Traces of powers of H for a Kitaev–Γ model on an open chain of three sites

Each site has a spin ½ with Pauli matrices X, Y, Z, and a string is a product of these. From symmetries and four moments of the spectrum, bound the lowest eigenvalue E₀ of
  (a) H = 2X₁X₂ + 2Z₂Z₃ − Y₁Z₂ − Z₁Y₂ − X₂Y₃ − Y₂X₃
  (b) H = −4Z₁Z₂ − 4X₂X₃ − X₁Y₂ − Y₁X₂ − Y₂Z₃ − Z₂Y₃

Bounds are rounded outwards (lower ones down, upper ones up). Percentages come from the rounded numbers as printed.

(a) Let τ be the trace divided by 8, which picks out the constant term. Then τ(H) = 0 and τ(H²) = 4 + 4 + 1 + 1 + 1 + 1 = 12. The commuting pairs give
  2(2X₁X₂)(−Y₁Z₂) = −4Z₁Y₂
  2(2X₁X₂)(−Z₁Y₂) = −4Y₁Z₂
  2(2X₁X₂)(−X₂Y₃) = −4X₁Y₃
  2(2Z₂Z₃)(−Y₁Z₂) = −4Y₁Z₃
  2(2Z₂Z₃)(−X₂Y₃) = −4Y₂X₃
  2(2Z₂Z₃)(−Y₂X₃) = −4X₂Y₃
  2(−Y₁Z₂)(−Z₁Y₂) = 2X₁X₂
  2(−Z₁Y₂)(−Y₂X₃) = 2Z₁X₃
  2(−X₂Y₃)(−Y₂X₃) = 2Z₂Z₃
so H² = 12 − 4Z₁Y₂ − 4Y₁Z₂ − 4X₁Y₃ − 4Y₁Z₃ − 4Y₂X₃ − 4X₂Y₃ + 2X₁X₂ + 2Z₁X₃ + 2Z₂Z₃. Pairing equal strings, τ(H³) = 2·2 + 2·2 + 4 + 4 + 4 + 4 = 24 and τ(H⁴) = 12² + 4² + 4² + 4² + 4² + 4² + 4² + 2² + 2² + 2² = 252.

By Samuelson's inequality, a value taken by a fraction w of a list is within √(variance·(1/w − 1)) of its mean. With w = 1/8, E₀ ≥ −√(12·7) = −2√21 ≥ −9.1652. But Y₁Z₂Z₃ and X₁X₂Y₃ commute with H and anticommute with each other, so every level is at least double. Then w = 1/4 and E₀ ≥ −6.

The same inequality holds for the spectrum of (H − 2)². For (H − a)², the mean is τ(H²) + a² and the variance is τ(H⁴) − τ(H²)² − 4aτ(H³) + 4a²τ(H²). Here the mean is 12 + 4 = 16 and the variance is 252 − 144 − 192 + 192 = 108. So (E₀ − 2)² ≤ 16 + √(108·3) = 34, and E₀ ≥ 2 − √34 ≥ −3.8310.

The best mixed state proportional to (H − b)² has as its energy the lower root of τ(H²)x² − τ(H³)x − τ(H²)². From 12x² − 24x − 144 = 0, E₀ ≤ 1 − √13 ≤ −2.6055. To do better, take the state (unnormalized, with Z = 1 on ↑):
  |↑↑↑⟩ − 5|↑↑↓⟩ + 3i|↑↓↑⟩ + i|↑↓↓⟩ − 2i|↓↑↑⟩ − 4i|↓↑↓⟩ − |↓↓↑⟩ + 2|↓↓↓⟩ on sites 1, 2 and 3, with ⟨X₁X₂⟩ = −42/61, ⟨Y₁Z₂⟩ = 34/61, ⟨Z₁Y₂⟩ = −16/61, ⟨X₂Y₃⟩ = 48/61, ⟨Y₂X₃⟩ = −28/61, ⟨Z₂Z₃⟩ = −41/61
This gives ⟨H⟩ = 2·(−42/61) + 2·(−41/61) − 34/61 + 16/61 − 48/61 + 28/61 = −204/61 ≤ −3.3442.

Hence −3.8310 ≤ E₀ ≤ −3.3442, a gap of 15% of the trial energy's depth below the spectrum's mean (at 0). Numerically (uncertified) E₀ ≈ −3.3589, so the lower bound has 97% of the slack.

(b) Here τ(H²) = 16 + 16 + 1 + 1 + 1 + 1 = 36. The commuting pairs give
  2(−4Z₁Z₂)(−X₁Y₂) = 8Y₁X₂
  2(−4Z₁Z₂)(−Y₁X₂) = 8X₁Y₂
  2(−4Z₁Z₂)(−Z₂Y₃) = 8Z₁Y₃
  2(−4X₂X₃)(−Y₁X₂) = 8Y₁X₃
  2(−4X₂X₃)(−Y₂Z₃) = 8Z₂Y₃
  2(−4X₂X₃)(−Z₂Y₃) = 8Y₂Z₃
  2(−X₁Y₂)(−Y₁X₂) = 2Z₁Z₂
  2(−X₁Y₂)(−Y₂Z₃) = 2X₁Z₃
  2(−Y₂Z₃)(−Z₂Y₃) = 2X₂X₃
so H² = 36 + 8Y₁X₂ + 8X₁Y₂ + 8Z₁Y₃ + 8Y₁X₃ + 8Z₂Y₃ + 8Y₂Z₃ + 2Z₁Z₂ + 2X₁Z₃ + 2X₂X₃. Pairing equal strings, τ(H³) = −4·2 − 4·2 − 8 − 8 − 8 − 8 = −48 and τ(H⁴) = 36² + 8² + 8² + 8² + 8² + 8² + 8² + 2² + 2² + 2² = 1692.

With w = 1/8, E₀ ≥ −√(36·7) = −6√7 ≥ −15.8746. But Y₁X₂X₃ and Z₁Z₂Y₃ commute with H and anticommute with each other, so every level is at least double. Then w = 1/4 and E₀ ≥ −6√3 ≥ −10.3924.

The same inequality holds for the spectrum of (H − 3/2)². Here the mean is 36 + 9/4 = 153/4 and the variance is 1692 − 1296 + 288 + 324 = 1008. So (E₀ − 3/2)² ≤ 153/4 + √(1008·3) = 153/4 + 12√21, and E₀ ≥ −8.1562.

From 36x² + 48x − 1296 = 0, E₀ ≤ −2/3 − 2√82/3 ≤ −6.7035. To do better, take the state:
  7|↑↑↑⟩ + 4i|↑↑↓⟩ + 2i|↑↓↑⟩ + 3|↑↓↓⟩ + |↓↑↑⟩ + 2i|↓↑↓⟩ + 6i|↓↓↑⟩ + (1 − i)|↓↓↓⟩ on sites 1, 2 and 3, with ⟨X₁Y₂⟩ = ⟨Y₂Z₃⟩ = 68/121, ⟨Y₁X₂⟩ = ⟨X₂X₃⟩ = ⟨Z₂Y₃⟩ = 84/121, ⟨Z₁Z₂⟩ = 85/121
This gives ⟨H⟩ = −4·(85/121) − 4·(84/121) − 68/121 − 84/121 − 68/121 − 84/121 = −980/121 ≤ −8.0991.

Hence −8.1562 ≤ E₀ ≤ −8.0991, a gap of 0.71% of the trial energy's depth below the spectrum's mean (at 0). Numerically E₀ ≈ −8.1414, so the upper bound has 74% of the slack.